Bounds on the spin states of a ligand-bridged pair of spin-3/2 ions, with an extra electron

The cluster has seven orbitals and nine electrons, with model parameters in eV:
- ions A and B: orbitals d₁, d₂ and d₃ at ε = −9; U = 6, J = 1
- ligand L: orbital p at ε = 0; no interaction
Each atom has Σ εᵢnᵢ + U Σ nᵢ↑nᵢ↓, plus Kanamori's (U − 5J/2)nᵢnⱼ − 2J Sᵢ·Sⱼ + J(c†ᵢ↑c†ᵢ↓cⱼ↓cⱼ↑ + h.c.) for each pair of its orbitals. The hopping −t Σσ (c†ᵢσ cⱼσ + h.c.) has t = 1.2 for A(d₁)–L(p) and B(d₁)–L(p).

E(S) is this finite model's lowest energy with total spin S, measured from −31 eV, the rounded minimum without hopping. Which spin is lowest, and how much of the Hilbert space does a proof need?

Bounds are rounded outwards (lower ones down, upper ones up, after a tiny safety margin that can shift even round values). Unless stated otherwise, differences and percentages come from the printed numbers, and those marked ≤ are rounded up.

Write n(s) for an atom with n electrons and spin s. The atomic multiplets used below are
- A and B: 2(1) at −15; 2(0) at −13; 3(3/2) at −18; 3(1/2) at −15 and −13; 4(1) at −13; 4(0) at −11; 5(1/2) at −5
- L: 0 for any filling

Sort the states of spin S into classes by the multiplet on each atom, merging classes that differ by a symmetry of the bond pattern. If a state's parts have lengths xₖ, then ⟨H⟩ ≥ Σ fₖxₖ² − 2Σ τₖₗxₖxₗ, where fₖ is class k's atomic energy and τₖₗ, for l < k, is the norm of the hopping between two classes. So this comparison matrix's lowest eigenvalue bounds E(S) from below. H also conserves the parity of the electron count in each of {A(d₁), L(p), B(d₁)}, A(d₂), A(d₃), B(d₂) and B(d₃), so each parity sector can have its own matrix, and E(S) is at least the least of their bounds. Numerically a lowest state lies in (even, odd, odd, even, odd) for S = 1/2, (even, odd, even, odd, odd) for S = 3/2 and (odd, odd, odd, odd, odd) for S = 5/2. There the matrix has 14 classes for S = 1/2, 10 classes for S = 3/2 and two classes for S = 5/2.

class | A L B | f | τ to earlier rows, S = 1/2 | τ to earlier rows, S = 3/2 | τ to earlier rows, S = 5/2 | x² at the bound, S = 5/2 | true weight
1 | 4(1) 2(0) 3(3/2) | 0 | – | – | – | 0.914 | 0.914
2 | 4(0) 2(0) 3(3/2) | 2 | no such state | – | no such state | – | –
3 | 4(1) 2(0) 3(1/2) | 3 | – | – | no such state | – | –
4 | 4(0) 2(0) 3(1/2) | 5 | – | no such state | no such state | – | –
5 | 4(1) 1(1/2) 4(1) | 5 | 1.20 to 1, 1.31 to 3 | 1.20 to 1, 1.45 to 3 | 1.70 to 1 | 0.086 | 0.086
6 | 4(1) 2(0) 3(1/2) | 5 | 1.04 to 5 | 1.04 to 5 | no such state | – | –
7 | 4(0) 2(0) 3(1/2) | 7 | – | no such state | no such state | – | –
8 | 4(1) 1(1/2) 4(0) | 7 | 1.20 to 3, 1.20 to 4, 0.600 to 6, 1.04 to 7 | 1.20 to 2, 1.20 to 3, 0.600 to 6 | no such state | – | –
9 | 5(1/2) 1(1/2) 3(3/2) | 8 | 1.20 to 1 | 1.20 to 1, 1.20 to 2 | no such state | – | –
10 | 4(0) 1(1/2) 4(0) | 9 | 1.34 to 4, 0.600 to 7 | no such state | no such state | – | –
11 | 5(1/2) 1(1/2) 3(1/2) | 11 | 1.20 to 3, 1.20 to 4 | 1.20 to 3 | no such state | – | –
12 | 5(1/2) 2(0) 2(1) | 11 | 1.39 to 9, 0.980 to 11 | 1.39 to 9, 0.980 to 11 | no such state | – | –
13 | 5(1/2) 0(0) 4(1) | 13 | 1.47 to 5, 0.849 to 8, 1.39 to 9, 0.980 to 11 | 1.47 to 5, 0.849 to 8, 1.39 to 9, 0.980 to 11 | no such state | – | –
14 | 5(1/2) 2(0) 2(0) | 13 | 1.70 to 11 | no such state | no such state | – | –
15 | 5(1/2) 0(0) 4(0) | 15 | 1.47 to 8, 0.849 to 10, 1.70 to 11 | no such state | no such state | – | –

With their entries unrounded, the matrices' lowest eigenvalues are at least −0.5060, −0.5334 and −0.5216. Next, keep all states below a cut in f. Alone they give an upper bound. Keeping their coupling to the rest, whose own block is replaced by floors from its comparison matrix, gives a lower bound. For S = 5/2 the cuts keep 6, 6, 15, 21 and 21 of 21 states. The last row is a verified diagonalization, and the others took 2.4 s in all.

method | E(1/2) | E(3/2) | E(5/2)
classes by charge alone | ≥ −1.118 | ≥ −1.118 | ≥ −0.674
classes by multiplet | ≥ −0.623 | ≥ −0.777 | ≥ −0.674
classes by multiplet and parity | ≥ −0.506 | ≥ −0.534 | ≥ −0.522
cut at 1 eV | [−0.506, 0.001] | [−0.534, 0.001] | [−0.522, 0.001]
cut at 3 eV | [−0.506, 0.001] | [−0.534, 0.001] | [−0.522, 0.001]
cut at 6 eV | [−0.506, −0.377] | [−0.491, −0.451] | [−0.522, −0.521]
cut at 10 eV | [−0.498, −0.458] | [−0.467, −0.451] | [−0.522, −0.521]
cut at 16 eV | [−0.484, −0.483] | [−0.467, −0.466] | [−0.522, −0.521]
all states | [−0.4839, −0.4838] | [−0.4664, −0.4663] | [−0.5216, −0.5215]

For S = 5/2 the multiplet bound in the sector shown is tight to 10⁻⁶ eV before rounding. The ground state is a sextet, and the doublet is 37.6 to 37.8 meV higher. Given its upper bound, the rows down to the cut at 6 eV already exclude the other spins shown. Comparing the bounds by multiplet and parity with each other would wrongly favour S = 3/2.

With every hopping scaled, the bound by multiplet and parity and a numerical eigenvector give these brackets.

factor | E(1/2) | E(3/2) | E(5/2) | width/|E(5/2)|
0.25 | [−0.02940, −0.02932] | [−0.03012, −0.02988] | [−0.03575, −0.03574] | ≤0.03%
0.5 | [−0.1193, −0.1181] | [−0.1218, −0.1181] | [−0.14008, −0.14007] | ≤0.01%
1.5 | [−1.252, −1.117] | [−1.364, −1.050] | [−1.06792, −1.06791] | ≤0.01%
2 | [−2.452, −2.012] | [−2.611, −1.882] | [−1.71545, −1.71544] | ≤0.01%